24 strictly correlated electrons in a harmonic dot

In the continuous plane, 24 electrons have the angle-averaged density ρ of oscillator orbitals of unit length. By radial nodes and angular momentum, the occupations are 1 in (0, 0), 2 in (0, 1), 2 in (0, 2), 1 in (1, 0), 2 in (0, 3), 2 in (1, 1), 2 in (0, 4), 2 in (1, 2), 1 in (2, 0), 2 in (0, 5), 2 in (1, 3), 2 in (2, 1), 2 in (0, 6) and 1 in (1, 4). Pairs at distance d repel with w = 1/√(d² + 0.25). V is the least mean repulsion of any plan, a joint distribution of the 24 positions with density ρ.

Bounds on V are rounded outwards (lower ones down, upper ones up), and percentages come from the printed numbers.

A first bound uses only ∫r²ρ = 1·1 + 2·2 + 2·3 + 1·3 + 2·4 + 2·4 + 2·5 + 2·5 + 1·5 + 2·6 + 2·6 + 2·6 + 2·7 + 1·7 = 112. As Σ_{i<j} d² = 24Σ|r_i|² − |Σr_i|², the mean d² of the 276 pairs is at most (2/23)·112 ≈ 9.74, and since w is falling and convex in d², V is at least 276 times w at that d²: V ≥ 87.

Upper bounds. The mean number N(r) within r is 1, 2, … at r = 0.557, 0.790, 0.977, 1.14, 1.28, 1.40, 1.51, 1.62, 1.73, 1.84, 1.94, 2.04, 2.15, 2.24, 2.34, 2.43, 2.53, 2.62, 2.72, 2.83, 2.95, 3.10, 3.31. Cut ρ into 2400 thin annuli of equal weight, deal them into 100 equally likely configurations, optimize each one's angles and rotate it at random. Placing electrons at N(r) = t, 1 + t, 2 + t, … for 0 < t < 1 gives V ≤ 115.661, the zigzag t, 2 − t, 2 + t, 4 − t, 4 + t, … gives 115.605, and annealing the deal gives 115.518 (11 s).

Lower bounds. Suppose w ≥ g = u(r) + u(r′) + Σ_{l≤L} K_l(r, r′) cos lθ at all radii and mutual angles θ, where each kernel K_l is positive semidefinite. Summed over all pairs and self-pairs, its term is a sum of squared multipole moments, which average at least those of ρ (zero for l > 0). So V ≥ 23∫ρu + ½∬ρρK₀ − ½Σ∫ρK_l(r, r). A semidefinite program finds g in 22 radial splines, and interval arithmetic checks it everywhere, lowering it slightly where needed. Gaps to the best plan are relative to its repulsion:
L | unknowns | V ≥ | gap | time | g at r = r′ = 2
0 | 253 | 75.199 | 35% | 4 s | 0.248
1 | 506 | 97.625 | 15% | 7 s | 0.348 + 0.158 cos θ
2 | 759 | 106.806 | 7.5% | 7 s | 0.405 + 0.239 cos θ + 0.082 cos 2θ
3 | 1012 | 111.132 | 3.8% | 12 s | 0.442 + 0.291 cos θ + 0.124 cos 2θ + 0.046 cos 3θ
4 | 1265 | 113.303 | 1.9% | 12 s | 0.466 + 0.328 cos θ + 0.156 cos 2θ + 0.073 cos 3θ + 0.026 cos 4θ
6 | 1771 | 114.983 | 0.46% | 20 s | 0.495 + 0.375 cos θ + 0.195 cos 2θ + 0.105 cos 3θ + 0.054 cos 4θ + 0.025 cos 5θ + 0.009 cos 6θ
8 | 2277 | 115.398 | 0.10% | 32 s | 0.509 + 0.398 cos θ + 0.214 cos 2θ + 0.121 cos 3θ + 0.069 cos 4θ + 0.037 cos 5θ + 0.019 cos 6θ + 0.008 cos 7θ + 0.003 cos 8θ
12 | 3289 | 115.458 | 0.052% | 53 s | 0.513 + 0.406 cos θ + 0.222 cos 2θ + 0.128 cos 3θ + 0.075 cos 4θ + 0.042 cos 5θ + 0.023 cos 6θ + 0.012 cos 7θ + 0.005 cos 8θ + 0.002 cos 9θ + 0.001 cos 10θ
Terms of g under 0.0005 in size are left out.

So 115.458 ≤ V ≤ 115.518. What follows is uncertified.

The bound's derivative approximates the Kantorovich potential v = δV/δρ; a trap −v would balance the repulsion. The last three columns are averages over the best plan, for an electron at r and for the count within r:
r | N(r) | ρ | v − v(3.7) | outward force | distance to nearest neighbour | count's variance
0.25 | 0.19 | 1.0 | 6.36 | 0.33 | 1.0 | 0.2
0.43 | 0.59 | 1.0 | 6.28 | 0.54 | 1.0 | 0.2
1 | 3.13 | 0.94 | 5.78 | 1.2 | 1.0 | 0.3
1.4 | 6.01 | 0.96 | 5.20 | 1.7 | 1.0 | 0.8
1.6 | 7.78 | 0.92 | 4.84 | 1.9 | 1.0 | 0.7
1.9 | 10.61 | 0.80 | 4.22 | 2.2 | 1.1 | 0.6
2.2 | 13.55 | 0.74 | 3.51 | 2.5 | 1.1 | 0.5
2.4 | 15.65 | 0.71 | 2.99 | 2.6 | 1.1 | 1.1
2.7 | 18.81 | 0.58 | 2.21 | 2.6 | 1.2 | 0.8
2.9 | 20.63 | 0.44 | 1.70 | 2.5 | 1.3 | 1.3
3.5 | 23.50 | 0.090 | 0.369 | 1.9 | 1.5 | 0.2
3.7 | 23.79 | 0.041 | 0 | 1.8 | 1.6 | 0.2

How closely the rounded series for g follow w at r = r′ = 2 (rounded and not yet lowered, they can slightly exceed it):
θ | w | L = 1 | L = 2 | L = 4 | L = 12
15° | 1.383 | 0.501 | 0.707 | 0.983 | 1.228
30° | 0.870 | 0.485 | 0.653 | 0.815 | 0.866
45° | 0.621 | 0.460 | 0.574 | 0.620 | 0.620
60° | 0.485 | 0.427 | 0.484 | 0.466 | 0.485
75° | 0.402 | 0.389 | 0.396 | 0.377 | 0.402
90° | 0.348 | 0.348 | 0.323 | 0.336 | 0.347
105° | 0.311 | 0.307 | 0.272 | 0.311 | 0.312
120° | 0.286 | 0.269 | 0.245 | 0.284 | 0.285
150° | 0.257 | 0.211 | 0.239 | 0.247 | 0.257
180° | 0.248 | 0.190 | 0.248 | 0.247 | 0.249

Each program's dual is a relaxed pair distribution. In any plan 24 + 2⟨Σ_{i<j} cos lθ⟩ is a mean square, but these distributions need to keep it nonnegative only for l ≤ L:
l | L = 1 | L = 2 | L = 4 | L = 12 | plan
1 | 0.1 | 0.2 | 0.1 | 0.2 | 0.1
2 | −520 | 0.2 | 0.7 | 0.3 | 0.2
3 | 91 | −506 | 1.5 | 1.2 | 0.7
4 | 552 | 107 | 1.9 | 6 | 5
5 | −85 | 68 | −448 | 3 | 3
6 | −476 | 511 | 133 | 1.3 | 1.4